Delsarte–Yudin bounds for 18 axes on ℝP² with the Coulomb repulsion 1/r

N = 18 undirected axes in ℝ³ act as classical particles. Two at an angle θ have the distance r = sin θ. The energy E sums 1/r over all 153 pairs, and E₀ is its minimum.

Bounds are rounded outwards (lower ones down, upper ones up). Gaps come from the printed bounds.

With t = cos²θ, a pair has f(t) = 1/(1 − t)^(1/2). The zonal polynomials of ℝP² are P₁ = (3t − 1)/2, P₂ = (35t² − 30t + 3)/8, P₃ = (231t³ − 315t² + 105t − 5)/16, P₄ = (6435t⁴ − 12012t³ + 6930t² − 1260t + 35)/128, P₅ = (46189t⁵ − 109395t⁴ + 90090t³ − 30030t² + 3465t − 63)/256, … By the addition theorem, each structure factor S_k = 1 + (1/9) Σ_pairs P_k(t) is a sum of squares. For h = Σ c_k P_k,
E = 162 c₀ − 9 h(1) + Σ_pairs (f − h) + 9 Σ_(k≥1) c_k S_k,
so E₀ ≥ 162 c₀ − 9 h(1) if h ≤ f and c₁, c₂, … ≥ 0.

Where should h touch f? The uniform moments are ⟨t^j⟩ = 1/3, 1/5, 1/7, 1/9, 1/11, … If S₁ to S_m vanished, a particle's 17 partners would have Σ t^j = 18⟨t^j⟩ − 1 = 5, 13/5, 11/7, 1, 7/11, … up to j = m. Rule m, the Gauss or Radau quadrature for these sums, puts w partners at each root t of a polynomial. As f's derivatives are nonnegative, its Hermite interpolant there is an h ≤ f. Each has c_k ≥ 0, and proves E₀ ≥ 9 Σ w f. The last column is the rule's own 1 + Σ w P_(m+1)(t), which no real configuration can make negative. All entries are calculated from the unrounded t and w.
m | polynomial | t (w) | f(t) | lower bound | S_(m+1)
1 | 17t − 5 | 5/17 (17) | 1.190 | 182.1 | −4.9
2 | t(25t − 13) | 0 (7.38), 13/25 (9.62) | 1.000, 1.443 | 191.36 | −3.2
3 | 35t² − 25t + 2 | 0.092 (10.52), 0.622 (6.48) | 1.049, 1.628 | 194.274 | −1.3
4 | t(42t² − 35t + 5) | 0 (3.84), 0.183 (7.61), 0.650 (5.55) | 1.000, 1.106, 1.691 | 194.774 | 1.8
At m = 5, 231t³ − 105t² − 35t + 5 has a root outside (0, 1). Rule 4 has S₆ = 4.3, S₇ = −2.2, S₈ = 1.2, S₉ = 0.66, S₁₀ = 1.5.

For an explicit h of degree 4, round the nodes to 0, 0.2, 0.2, 0.65, 0.65 (doubled where h is tangent). Calculated unrounded and shown to 5 decimals, f's divided differences are
order 0: 1, 1.11803, 1.11803, 1.69031, 1.69031
order 1: 0.59017, 0.69877, 1.27172, 2.41473
order 2: 0.54301, 1.27322, 2.54001
order 3: 1.12341, 2.81509
order 4: 2.60258
h = 1 + 0.59017t + 0.54301t(t − 0.2) + 1.12341t(t − 0.2)² + 2.60258t(t − 0.2)²(t − 0.65)
= 1 + 0.45884t + 0.87442t² − 1.6093t³ + 2.60258t⁴
= 1.3871 + 1.09077 P₁ + 0.57186 P₂ + 0.22503 P₃ + 0.05177 P₄.
Here f − h = t(t − 0.2)²(t − 0.65)² f⁽⁵⁾(ξ)/120 ≥ 0, h(1) = 3.3265 and E₀ ≥ 194.77.

Rule 4 violates S₇ ≥ 0. Linear programs go further, with h ≤ f proved in interval arithmetic.
degree | k > 4 held at S_k ≈ 0 | nearest shells t (w) with w ≥ 0.01, uncertified | lower bound | next S_k ≤ −0.002 (k ≤ 18) | seconds
7 | 7 | 0.024 (5.37), 0.215 (6.22), 0.654 (5.41) | 194.809 | S₈ = −1.4 | 0.03
8 | 7, 8 | 0.099 (5.19), 0.271 (3.81), 0.657 (5.26) | 194.834 | S₉ = −0.11 | 0.03
9 | 7, 8, 9 | 0.108 (5.1), 0.278 (3.56), 0.657 (5.25) | 194.836 | S₁₄ = −0.68 | 0.03
14 | 7, 8, 9, 14 | 0.113 (4.74), 0.279 (3.5), 0.657 (5.25) | 194.836 | S₁₇ = −0.80 | 0.04
18 | 7, 8, 9, 14, 17 | 0.128 (3.05), 0.28 (3.43), 0.657 (5.25) | 194.836 | – | 0.06

The best of 1000 numerical descents has, numerically, the point group Th and 2 kinds of site (12 + 6), with t from 0.004 to 0.713. Its verified energy gives 194.836 ≤ E₀ ≤ 194.959. Random positions average 240.33, so the correlation energy (the amount that the upper bound saves) is 45.37. Relative to the correlation energy, the gap is 28% at degree 1, 7.9% at 2, 1.5% at 3, 0.41% at 4, 0.33% at 7, 0.28% at 8, 0.27% at 9, 0.27% at 14 and 0.27% at 18.

Of the remaining gap of 0.123, Σ (f − h) supplies 45.4% (all shares are uncertified, and from unrounded values). Here the trial's pairs are assigned to the relaxed optimum's nearest shell in t:
r | partners, relaxed | partners, trial | share of gap
0.586 | 5.25 | 5 | 35.6%
0.849 | 3.43 | 2.67 | 9.7%
0.934 | 3.05 | 3.33 | 0.1%
0.959 | 2.46 | 2.67 | under 0.1%
0.999 | 2.82 | 3.33 | under 0.1%
The S_k supply 54.6%, with 3.7% from those that the next table leaves out. Forbidding P_k at degree 18 adds the last column to the relative gap. A 0 means zero within the solvers' tolerance.
k | c_k | relaxed S_k | trial S_k | share of gap | loss
1 | 1.09 | 0 | 0 | 0% | 83%
2 | 0.572 | 0 | 0.0036 | 15.2% | 24%
3 | 0.225 | 0 | 0.0022 | 3.6% | 6.3%
4 | 0.0530 | 0 | 4.9×10⁻⁷ | under 0.1% | 1.2%
5 | 0 | 2.2 | 2.5 | 0% | 0
6 | 0 | 2.7 | 2.0 | 0% | 0
7 | 0.00635 | 0 | 0.17 | 7.9% | 0.094%
8 | 0.00505 | 0 | 0.65 | 24.2% | 0.051%

No slack term can exceed the gap, so a ground state has every r ≥ 0.41 (by interval bounds on the last f − h; the trial's least is 0.535) and S₁ ≤ 0.123/(9c₁) ≤ 0.013.